Weighted clusters for the spin-1/2 Heisenberg model on a five-coordinated hexagonal net, J = (1, 1, 1)

Spins 1/2 sit on an infinite five-coordinated hexagonal net. Its 3D cell has six sites (A1 to A6), and A2(−1,0,0) is A2 shifted by (−1,0,0) cells. Each cell's 15 bonds form three symmetry classes:
class 1, J₁ = 1: A1–A2(−1,0,0), A1–A3(0,1,−1), A2–A3(1,1,0), A4–A5(1,0,0), A4–A6(0,−1,−1), A5–A6(−1,−1,0) (making chains)
class 2, J₂ = 1: A1–A2, A1–A3(0,0,−1), A2–A3, A4–A5, A4–A6(0,0,−1), A5–A6 (making chains)
class 3, J₃ = 1: A1–A4, A2–A5, A3–A6 (making dimers)
H = Σ J Sᵢ·Sⱼ counts each bond once, with ħ = 1. Bound the ground-state energy per site, e.

Bounds are rounded outwards (lower ones down, upper ones up), and a tiny safety margin can shift even round values. Unless stated otherwise, gaps and percentages come from the printed numbers.

Let c₁, c₂, c₃ be the means of ⟨S·S⟩ over each class. Then e = c₁ + c₂ + 0.5 c₃. Adding angular momenta shows 2c₁ + 2c₂ + c₃ ≥ −7/4 on a five-arm star (A1, A2, A4, A2(−1,0,0), A3(0,0,−1), A3(0,1,−1)). Multiplying by 0.5 gives e ≥ −0.8750.

Any state bounds e from above. These repeat a unit along the given cell vectors, perhaps with commuting or disjoint gates on top, so that interval arithmetic can evaluate them on the infinite lattice.
optimized unit | repeated by | e ≤
twelve unentangled spins | (1,0,0) (0,1,0) (0,0,2) | −0.625 + 10⁻⁶
twelve spins with 30 commuting gates exp(−iθSᶻSᶻ), one a bond, in local axes | (1,0,0) (0,1,0) (0,0,2) | −0.7617
one 16-site and one 8-site cluster | (1,2,0) (1,1,−2) (1,0,0) | −0.7046
one 16-site and one 8-site cluster joined by six 4-site gates | (1,2,0) (1,0,0) (0,0,2) | −0.7442

For Anderson's cluster bound, spread one cell's total couplings, 6 for c₁, 6 for c₂ and 3 for c₃, over the matching terms in a cluster, to make an operator W. Averaged over its symmetry copies, ⟨W⟩ = 6e in the ground state, so e ≥ λ/6 for its lowest eigenvalue λ. The weights can be tuned, and other terms added with weights that cancel over equivalent places, since neither changes that average. These are five of 38 clusters tried with tuned weights, each the best trade-off of bound and simplicity in its size range, except III, picked as a weaker contrast:
I, A1 with its five neighbours and two further sites: A1, A4, A2, A3(0,0,−1), A2(−1,0,0), A3(0,1,−1), A5, A6(0,0,−1)
II, a class-3 bond with its eight neighbours: A1, A4, A2, A5, A3(0,0,−1), A6(0,0,−1), A2(−1,0,0), A5(1,0,0), A3(0,1,−1), A6(0,−1,−1)
III, a square with four of its twelve neighbours and four further sites: A1, A2, A5, A4, A3, A6, A3(0,0,−1), A6(0,0,−1), A1(0,−1,0), A4(0,1,0), A2(−1,−1,0), A5(1,1,0)
IV, a class-3 bond with its eight neighbours and three further sites: A1, A4, A2, A5, A6(0,0,−1), A3(0,0,−1), A3(0,1,−1), A6(0,−1,−1), A2(−1,0,0), A5(1,0,0), A4(0,1,0), A1(0,1,0), A6(0,1,−1)
V, a square with its twelve neighbours: A1, A2, A5, A4, A3, A6, A3(0,0,−1), A6(0,0,−1), A1(1,0,0), A2(−1,0,0), A4(−1,0,0), A5(1,0,0), A3(1,1,0), A3(0,1,−1), A6(−1,−1,0), A6(0,−1,−1)

The table has certified lower bounds on e, with the number of free weights in brackets. The gap is from a row's best bound to the best trial state's energy, relative to that energy's magnitude, 0.7617.
cluster | sites | bonds by class | equal weights | tuned weights | added pair terms | added four-site terms | gap | seconds
I | 8 | 2+4+3 | −0.9845 | −0.8751 (2) | −0.8751 (4) | −0.8751 (12) | 15% | 0.3
II | 10 | 4+4+3 | −0.9351 | −0.8751 (1) | none free | none free | 15% | 0.3
III | 12 | 6+6+4 | −1.0110 | −1.0065 (3) | −1.0065 (4) | −1.0063 (14) | 32% | 0.6
IV | 13 | 5+6+5 | −0.9497 | −0.8665 (13) | −0.8403 (49) | not run | 10% | 17
V | 16 | 8+6+4 | −0.8997 | −0.8491 (3) | −0.8408 (12) | not run | 10% | 23
On IV, tuned weights close 44% of the gap from −0.9497 and added pair terms 14%. The 10 sites of II beat the 12 of III by 0.1312.

Number the sites of V from 1 to 16. Each row's terms share its weight evenly.
for | terms | equal weight | mean in a ground state of that W | tuned weight
c₁ | 1–10, 2–9, 3–11, 4–12 | 3 | −0.390 | 3
c₁ | 1–14, 2–13, 3–15, 4–16 | 3 | −0.390 | 3
c₂ | 1–2, 3–4 | 2 | −0.254 | 3.1
c₂ | 1–7, 2–5, 3–6, 4–8 | 4 | −0.347 | 2.9
c₃ | 1–4, 2–3 | 1.5 | −0.247 | 3
c₃ | 5–6, 7–8 | 1.5 | −0.529 | 0
Equal weights let c₃ be −0.529 on 5–6 but −0.247 on the equivalent 1–4. Tuning gives these two terms the weights 0 and 1.5, and both means become −0.326 in a mixture of the tuned W's lowest states. For total Sᶻ = 0, 1, 2, 3, 4, W's lowest levels are −5.0949, −5.0490, −4.9531, −4.7958, −4.5512, and no other sector goes below the least of them. With these rounded weights, interval Cholesky factorization proves W ≥ −5.0949, so e ≥ −0.8492. The table's −0.8491 comes from a separate certificate, with the weights tuned to seven decimals.

That optimum still tells apart operators that the lattice makes equivalent. Added terms equalize the sets (a), (b) and (c) in turn, each the best of up to four tried, using four of the nine further free weights.
set | added terms | mean just before its turn | weight
(a) | S·S on 1–3, 2–4 | 0.203 | −1.891
(a) | S·S on 1–8, 2–6, 3–5, 4–7 | 0.228 | 1.171
(a) | S·S on 9–12, 10–11 | 0.233 | 0.72
(b) | S·S on 1–11, 2–12, 3–10, 4–9 | −0.208 | 0.273
(b) | S·S on 5–15, 6–13, 7–16, 8–14 | −0.244 | −0.273
(c) | S·S on 9–11, 10–12 | −0.230 | 0.053
(c) | S·S on 13–15, 14–16 | −0.292 | −0.053
The six earlier weights are now 2.994, 3.006, 2.749, 3.251, 2.81, 0.19. With this rounding, W ≥ −5.0477, so e ≥ −0.8413, a gain of 0.0079. With unrounded weights, the three steps bring 85%, 10% and 5% of the gain. The table's −0.8408 comes from a separate certificate, with all twelve free weights tuned to seven decimals.

The best lower bound is the table's entry for IV with added pair terms, whose certificate isn't printed. So −0.8403 ≤ e ≤ −0.7617, which is 0.1367 to 0.2153 below the unentangled state's −0.625. Quantum Monte Carlo on 1296 sites at temperature 1/40 gives an uncertified −0.7753 ± 0.0001, 83% of the way from the lower bound to the upper.
uncertified mean | optimum of cluster IV | best trial state | difference × coefficient in e
c₁ | −0.3343 | −0.3047 | 0.0296
c₂ | −0.3385 | −0.3047 | 0.0338
c₃ | −0.3349 | −0.3047 | 0.0151
The last column adds up to 0.0785, which differs from cluster IV's gap of 0.0786 owing to rounding.

Retuning cluster IV, without added terms, at other values of J₃ gives these bounds, beside its uncertified means:
J₃ | e ≥ | c₁ | c₂ | c₃
0.25 | −0.7641 | −0.37 | −0.37 | −0.21
0.5 | −0.7932 | −0.36 | −0.37 | −0.25
0.75 | −0.8275 | −0.36 | −0.36 | −0.29
1.25 | −0.9101 | −0.34 | −0.34 | −0.37
1.5 | −0.9580 | −0.33 | −0.33 | −0.40
2 | −1.0664 | −0.30 | −0.30 | −0.47
Used as a trial state at another J₃, the original ground state has energy e + (0.5 c₃)(J₃ − 1), which can't be below that row's bound. Since e ≤ −0.7617, J₃ = 2 gives c₃ ≥ (−1.0664 + 0.7617)/0.5 ≥ −0.610 and J₃ = 0.25 gives c₃ ≤ (−0.7641 + 0.7617)/(−0.375) ≤ 0.007.